Density-matrix bounds for HNNH⁺ as the N1–N2 bond stretches, (7e, 6o)

The model geometry is planar C2h, with these bond lengths in Å: N1–N2 1.16; N1–H1, N2–H2 1.05. Angle: H1–N1–N2 126°. Dihedral: H1–N1–N2–H2 180°. From there N1–N2 is set to r = 1, 1.16, 1.4, 1.7, 2, 2.3 and 2.9 Å, the pieces moving rigidly. At each point H is the Coulomb Hamiltonian of 7 electrons in the 6 natural orbitals of a ²Ag CASSCF/cc-pVDZ solution, with 4 inner orbitals (2 ag, 2 bu) kept full. This finite model is defined by its integrals in double precision, and its lower bounds say nothing about the continuum.

Orbitals at 1.16 Å (C2h labels; main atomic weights):
1 (ag): σ(N1–N2); N 2p 78%, N 2s 16%
2 (bu): in-plane π(N1–N2); N 2p 82%, N 2s 18%
3 (au): π(N1–N2); N 2p 99%
4 (ag): in-plane π*(N1–N2); N 2p 81%, N 2s 12%
5 (bg): π*(N1–N2); N 2p 99%
6 (bu): σ*(N1–N2); N 2p 63%, N 2s 35%

E(r) is H's lowest doublet eigenvalue, in millihartree (mEh) from −109.680 hartree. The correlation energy will mean its depth below Φ, the high-spin determinant of these orbitals with most weight in that state. How do the lower bounds hold up along this path, and what do they prove about its shape?

Energy bounds are rounded outwards (lower ones down, upper ones up). The gaps and percentages that follow come from the printed numbers.

⟨H⟩ is linear in the one- and two-electron density matrices (the moments), so its minimum under conditions that every state obeys is a lower bound, here certified in interval arithmetic. The minimizing moments are called the optimum. With annihilators a, occupations n = a†a and their total N, ⟨B†B⟩ ≥ 0 for any linear combination B of monomials aa (D), a†a† (Q) or a†a (G). For aaa (T1) or a†aa (T2), the three-electron terms cancel in ⟨B†B + BB†⟩ ≥ 0. With S_z = S = 1/2, the sum rules are ⟨X(N↑ − 4)⟩ = ⟨X(N↓ − 3)⟩ = ⟨XS₊⟩ = 0 for X = 1 or a†a.

Full CI gives the trial state Ψ (²Ag), which is numerically exact, so the gaps below are the lower bounds' own slack.
r | natural occupations | weight of Φ | correlation energy | E ≤
1 Å | 1.99 1.98 1.95 1.02 0.05 0.01 | 0.96 | 77.9 | −12.348
1.16 Å | 1.98 1.97 1.92 1.03 0.08 0.02 | 0.94 | 107 | −106.955
1.4 Å | 1.97 1.95 1.84 1.04 0.16 0.04 | 0.88 | 155 | −53.427
1.7 Å | 1.95 1.92 1.66 1.04 0.34 0.09 | 0.76 | 215 | 53.21
2 Å | 1.94 1.88 1.41 1.01 0.60 0.17 | 0.60 | 267 | 119.07
2.3 Å | 1.93 1.85 1.22 0.97 0.78 0.25 | 0.48 | 310 | 156.47
2.9 Å | 1.86 1.83 1.06 0.94 0.91 0.40 | 0.34 | 369 | 200.1
At 2.3 Å and 2.9 Å, Φ is a poor reference. It may lie well above the Hartree–Fock determinant, which would make the relative gaps there look smaller.

Lower bounds, with each gap as a share of the correlation energy:
r | DQ | DQG | DQG+T1 | DQG+T1+T2
1 Å | −240 (292%) | −15.24 (3.7%) | −13.926 (2.0%) | −12.420 (0.092%)
1.16 Å | −456 (326%) | −111.93 (4.6%) | −110.06 (2.9%) | −107.187 (0.22%)
1.4 Å | −650 (385%) | −63.33 (6.4%) | −59.93 (4.2%) | −54.339 (0.59%)
1.7 Å | −885 (436%) | 35.71 (8.1%) | 41.67 (5.4%) | 50.02 (1.5%)
2 Å | −1080 (449%) | 92.7 (9.9%) | 100.94 (6.8%) | 111.33 (2.9%)
2.3 Å | −1214 (442%) | 115.8 (13%) | 129.3 (8.8%) | 137.19 (6.2%)
2.9 Å | −1390 (431%) | 125.8 (20%) | 134.2 (18%) | 136.4 (17%)
mean seconds | 0.1 | 0.2 | 0.3 | 1.5

Next is the DQG optimum, uncertified. An eigenvalue is the least value of a condition's mean square over B with coefficients of norm 1 (– if above −10⁻⁵). At 2 Å, 2.3 Å and 2.9 Å another doublet is so close that the optimum may resemble a mixture of states.
r | DQG gap | largest difference from Ψ's occupations | T1 eigenvalue | T2 eigenvalue | gap closed by T1
1 Å | 2.892 | 0.0048 | −0.0023 | −0.0032 | 45%
1.16 Å | 4.975 | 0.011 | −0.0040 | −0.0058 | 38%
1.4 Å | 9.903 | 0.027 | −0.0089 | −0.013 | 34%
1.7 Å | 17.50 | 0.024 | −0.023 | −0.031 | 34%
2 Å | 26.37 | 0.076 | −0.041 | −0.043 | 31%
2.3 Å | 40.67 | 0.18 | −0.081 | −0.081 | 33%
2.9 Å | 74.3 | 0.26 | −0.063 | −0.10 | 11%

At 1.16 Å, Ψ has the leading weights |222100⟩ 0.937, |220120⟩ 0.023, |211210⟩ 0.022 (digits are occupations of that point's natural orbitals, in order). The DQG optimum violates T2, for example on orbitals 2 [in-plane π(N1–N2)], 3 [π(N1–N2)] and 4 [in-plane π*(N1–N2)]. Take B₁ = a†₂↑a₄↓a₃↓ and B₂ = a†₃↑a₄↓a₂↓ (braces are anticommutators).
rounded mean of | Ψ | DQG
{B₁†, B₁} = (1−n₂↑)n₃↓n₄↓ + n₂↑(1−n₃↓)(1−n₄↓) = n₂↑ − n₂↑n₃↓ − n₂↑n₄↓ + n₃↓n₄↓ | 0.0278 | 0.0288
{B₂†, B₂} = n₂↓(1−n₃↑)n₄↓ + (1−n₂↓)n₃↑(1−n₄↓) | 0.0017 | −0.0001
{B₁†, B₂} = −[n₄↓ + (1−n₄↓)]a†₃↑a†₃↓a₂↓a₂↑ = −a†₃↑a†₃↓a₂↓a₂↑ | −0.0060 | −0.0075
The last column's −0.0001 for B₂ is already impossible, and the cross term makes it worse. For B = B₁ + 3B₂, ⟨B†B + BB†⟩ = 0.0288 − 9×0.0001 − 6×0.0075 = −0.0171, against 0.0071 in Ψ. Alone, this 2×2 block gives E ≥ −111.88, closing 1.0% of the gap.

That optimum also violates T1, for example on orbitals 2 [in-plane π(N1–N2)], 3 [π(N1–N2)] and 5 [π*(N1–N2)]. Take B₁ = a₃↓a₂↓a₂↑ and B₂ = a₅↓a₅↑a₃↓.
rounded mean of | Ψ | DQG
{B₁†, B₁} = n₂↑n₂↓n₃↓ + (1−n₂↑)(1−n₂↓)(1−n₃↓) = 1 − n₂↑ − n₂↓ − n₃↓ + n₂↑n₂↓ + n₂↑n₃↓ + n₂↓n₃↓ | 0.9438 | 0.9398
{B₂†, B₂} = n₃↓n₅↑n₅↓ + (1−n₃↓)(1−n₅↑)(1−n₅↓) | 0.0017 | −0.0001
{B₁†, B₂} = [n₃↓ + (1−n₃↓)]a†₂↑a†₂↓a₅↓a₅↑ = a†₂↑a†₂↓a₅↓a₅↑ | −0.0368 | −0.0417
The last column's −0.0001 for B₂ is already impossible, and the cross term makes it worse. For B = B₁ + 14B₂, ⟨B†B + BB†⟩ = 0.9398 − 196×0.0001 − 28×0.0417 = −0.2474, against 0.2466 in Ψ. Alone, this 2×2 block gives E ≥ −111.90, closing 0.6% of the gap.

At 2.9 Å, where the DQG gap is largest in mEh, Ψ has the leading weights |222010⟩ 0.342, |220210⟩ 0.290, |221101⟩ 0.104. The DQG optimum violates T1, for example on orbitals 1 [σ(N1–N2)], 5 [in-plane π*(N1–N2)] and 6 [σ*(N1–N2)]. For B = a₆↑a₅↓a₁↓, {B†, B} = n₁↓n₅↓n₆↑ + (1−n₁↓)(1−n₅↓)(1−n₆↑) = 1 − n₁↓ − n₅↓ − n₆↑ + n₁↓n₅↓ + n₁↓n₆↑ + n₅↓n₆↑ has the mean 0.049 in Ψ, but −0.027 in that optimum. Alone, this inequality gains next to nothing.

That optimum also violates T2, for example on orbitals 3 [π(N1–N2)], 4 [π*(N1–N2)], 5 [in-plane π*(N1–N2)] and 6 [σ*(N1–N2)]. Take B₁ = a†₅↑a₄↓a₄↑, B₂ = a†₅↑a₃↓a₃↑ and B₃ = a†₆↑a₄↓a₃↑.
rounded mean of | Ψ | DQG
{B₁†, B₁} = n₄↑n₄↓(1−n₅↑) + (1−n₄↑)(1−n₄↓)n₅↑ = n₅↑ + n₄↑n₄↓ − n₄↑n₅↑ − n₄↓n₅↑ | 0.414 | 0.409
{B₂†, B₂} = n₃↑n₃↓(1−n₅↑) + (1−n₃↑)(1−n₃↓)n₅↑ | 0.364 | 0.294
{B₃†, B₃} = n₃↑n₄↓(1−n₆↑) + (1−n₃↑)(1−n₄↓)n₆↑ | 0.033 | 0.048
{B₁†, B₂} = [(1−n₅↑) + n₅↑]a†₄↑a†₄↓a₃↓a₃↑ = a†₄↑a†₄↓a₃↓a₃↑ | −0.388 | −0.280
{B₁†, B₃} = −[n₄↓ + (1−n₄↓)]a†₄↑a†₆↑a₅↑a₃↑ = −a†₄↑a†₆↑a₅↑a₃↑ | 0.091 | −0.154
{B₂†, B₃} = −[n₃↑ + (1−n₃↑)]a†₃↓a†₆↑a₅↑a₄↓ = −a†₃↓a†₆↑a₅↑a₄↓ | −0.087 | −0.030
For B = B₁ + B₂ + B₃, the last column gives ⟨B†B + BB†⟩ = 0.409 + 0.294 + 0.048 − 2×0.280 − 2×0.154 − 2×0.030 = −0.177, against 0.043 in Ψ. Alone, this 3×3 block gains next to nothing.

One point's lower bound and another's upper bound enclose E(2.9 Å) − E(1.16 Å), which the trial energies put at 307.055.
conditions | at least | at most | width over that
DQG | 125.8 − (−106.955) = 232.755 | 200.1 − (−111.93) = 312.03 | 26%
DQG+T1 | 134.2 − (−106.955) = 241.155 | 200.1 − (−110.06) = 310.16 | 22%
DQG+T1+T2 | 136.4 − (−106.955) = 243.355 | 200.1 − (−107.187) = 307.287 | 21%
DQG proves that 1.16 Å is the lowest of these points in this orbital space, whereas DQ cannot rule out 1 Å, 1.4 Å, 1.7 Å, 2 Å, 2.3 Å or 2.9 Å.